Handy–Bessis bounds for a superconducting island with Josephson energy −6 cos φ − 3 cos 2φ + 2 cos 3φ

A superconducting island has H = 4n² + V in units of its charging energy e²/2C, with V = −6 cos φ − 3 cos 2φ + 2 cos 3φ. The phase φ has period 2π, and n = −i d/dφ counts Cooper pairs, with no cut-off. V has a local minimum of −7.00 at φ = 0; a local minimum of 1.00 at φ = π; local maxima of 6.50 at φ ≈ ±2.09. Bound the lowest level, E₀.

Bounds, including derived ones, are rounded outwards (lower ones down, upper ones up). Widths come from the printed numbers.

The lowest state has no node, so cₜ = ∫ψ cos tφ dφ are the moments of a positive measure. For a test function h, (H − E)h = R with
  R = −4h″ + (−6 cos φ − 3 cos 2φ + 2 cos 3φ − E)h.
At E = E₀, ∫Rψ dφ = 0. Taking h = cos tφ gives
  cₜ₊₃ − 1.5cₜ₊₂ − 3cₜ₊₁ + [4t² − E]cₜ − 3cₜ₋₁ − 1.5cₜ₋₂ + cₜ₋₃ = 0
With c₀ = 1, in terms of E, c₁ and c₂,
  c₃ = 0.5E + 3c₁ + 1.5c₂
  c₄ = 3 + 0.75E + 2c₁ + Ec₁ + 4.25c₂
  c₅ = 6 + 2.625E + 14c₁ + 1.5Ec₁ − 5.125c₂ + Ec₂
  c₆ = (272 − 189E + 8E² − 1272c₁ + 132Ec₁ − 735c₂ + 48Ec₂)/16
  c₇ = (−4752 − 1707E + 48E² − 6312c₁ − 1444Ec₁ + 32E²c₁ − 11209c₂ + 376Ec₂)/32

Their Toeplitz matrix must be positive. Where that fails, some h has R > 0, which the integral above forbids at E₀. At E = −4.2,
  h = 4200 + 4000 cos φ + 1000 cos 2φ − cos 3φ
  h″ = −4000 cos φ − 4000 cos 2φ + 9 cos 3φ
  R = 4139 − 398.5 cos φ − 397 cos 2φ − 640.2 cos 3φ + 2503 cos 4φ + 1001.5 cos 5φ − cos 6φ
R is positive, with minimum 780 at φ ≈ ±0.681. As h > 0 too, the local energy E + R/h exceeds E, and E₀ > −4.2 (Barta).
At E = −3.62,
  h = 327 + 346 cos φ + 86 cos 2φ + 2.7 cos 3φ − 3 cos 4φ − cos 5φ
  h″ = −346 cos φ − 344 cos 2φ − 24.3 cos 3φ + 48 cos 4φ + 25 cos 5φ
  R = 19.44 − 23.53 cos φ + 9.72 cos 2φ − 5.526 cos 3φ + 9.04 cos 4φ − 12.67 cos 5φ + 10.2 cos 6φ − 1.5 cos 7φ − cos 8φ
R is positive, with minimum 2.0 at φ ≈ ±0.528. Also h > 0, so E₀ > −3.62.
At E = −3,
  h = −630 − 900 cos φ − 200 cos 2φ − cos 3φ
  h″ = 900 cos φ + 800 cos 2φ + 9 cos 3φ
  R = 1109 − 768.5 cos φ − 107 cos 2φ + 651 cos 3φ − 597 cos 4φ − 198.5 cos 5φ − cos 6φ
R is positive, with minimum 45 at φ ≈ ±1.28. Here h changes sign at φ ≈ ±2.33. Kept only where h < 0, so that hR < 0, the test function is a trial state of energy below E, so E₀ < −3.
At E = −3.59,
  h = −318 − 346 cos φ − 84 cos 2φ − 3 cos 3φ + 3 cos 4φ + cos 5φ
  h″ = 346 cos φ + 336 cos 2φ + 27 cos 3φ − 48 cos 4φ − 25 cos 5φ
  R = 19.38 − 23.64 cos φ + 5.94 cos 2φ + 5.73 cos 3φ − 11.23 cos 4φ + 15.09 cos 5φ − 10.5 cos 6φ + 1.5 cos 7φ + cos 8φ
R is positive, with minimum 0.48 at φ ≈ ±0.915. Here h < 0, so the local energy E + R/h is below E, and E₀ < −3.59.
The table has the best bounds found as more moments are used, each with an exactly checked h. Diagonalization guides the search for E. The interval's width is relative to the first excitation energy, E₁ − E₀ ≈ 7.57.

moments up to | largest parity block | E₀ | width | seconds
harmonic 4 | 3 | [−5.5, 3.1] | 1.1 | 0.03
harmonic 6 | 4 | [−4.01, −3.12] | 0.12 | 0.04
harmonic 8 | 5 | [−3.615, −3.594] | 0.0028 | 0.04
harmonic 10 | 6 | [−3.6059, −3.6034] | 3.3×10⁻⁴ | 0.05
harmonic 12 | 7 | [−3.604661, −3.604642] | 2.5×10⁻⁶ | 0.05
harmonic 14 | 8 | [−3.60465185, −3.60465105] | 1.1×10⁻⁷ | 0.05

Perturbation theory about the free island multiplies its lowest state by 1 + h₁ + h₂ + …, with
  h₁ = (216 cos φ + 27 cos 2φ − 8 cos 3φ)/144
  h₂ = (2635200 cos φ + 734400 cos 2φ + 324000 cos 3φ − 89775 cos 4φ − 11232 cos 5φ + 1600 cos 6φ)/4147200
Its partial sums, of the terms as rounded, compare with the best bounds on E₀ as follows.

order | energy term | sum | (sum − nearer bound)/(E₁ − E₀)
0 and 1 | 0 | 0 | 0.48
2 | −1393/288 ≈ −4.84 | −4.84 | −0.16
3 | −67/32 ≈ −2.09 | −6.93 | −0.44
4 | ≈ 4.35 | −2.58 | 0.14
5 | ≈ 6.50 | 3.92 | 0.99
6 | ≈ −6.12 | −2.20 | 0.19

Let E* be the lowest level for V = −6 cos φ − 1.5 cos 2φ + 2 cos 3φ. With test functions h,
  R = −4h″ + (−6 cos φ − 1.5 cos 2φ + 2 cos 3φ − E)h
  cₜ₊₃ − 0.75cₜ₊₂ − 3cₜ₊₁ + [4t² − E]cₜ − 3cₜ₋₁ − 0.75cₜ₋₂ + cₜ₋₃ = 0
  c₃ = 0.5E + 3c₁ + 0.75c₂
  c₄ = (48 + 6E − 16c₁ + 16Ec₁ + 41c₂)/16
  c₅ = (192 + 114E + 656c₁ + 48Ec₁ − 757c₂ + 64Ec₂)/64
At E = −3.15,
  h = 436.2 + 433 cos φ + 78 cos 2φ − 8.5 cos 3φ − 6 cos 4φ − cos 5φ
  h″ = −433 cos φ − 312 cos 2φ + 76.5 cos 3φ + 96 cos 4φ + 25 cos 5φ
  R = 8.03 − 1.625 cos φ + 2.4 cos 2φ − 0.375 cos 3φ + 0.1 cos 4φ − 0.775 cos 5φ − cos 6φ − 5.25 cos 7φ − cos 8φ
R is positive, with minimum 0.37 at φ ≈ ±0.913. Also h > 0, so E* > −3.15.
At E = −3.125,
  h = −436 − 435 cos φ − 78 cos 2φ + 8.4 cos 3φ + 6 cos 4φ + cos 5φ
  h″ = 435 cos φ + 312 cos 2φ − 75.6 cos 3φ − 96 cos 4φ − 25 cos 5φ
  R = 9.4 − 1.425 cos φ + 3.55 cos 2φ − 1.85 cos 3φ − 1.95 cos 4φ + 0.825 cos 5φ + 0.9 cos 6φ + 5.25 cos 7φ + cos 8φ
R is positive, with minimum 0.66 at φ ≈ ±1.39. Here h < 0, so the local energy E + R/h is below E, and E* < −3.125.
Moments up to harmonic 14 put E* in [−3.13870581, −3.13870561], and E* − E₀ in [0.46594524, 0.46594624].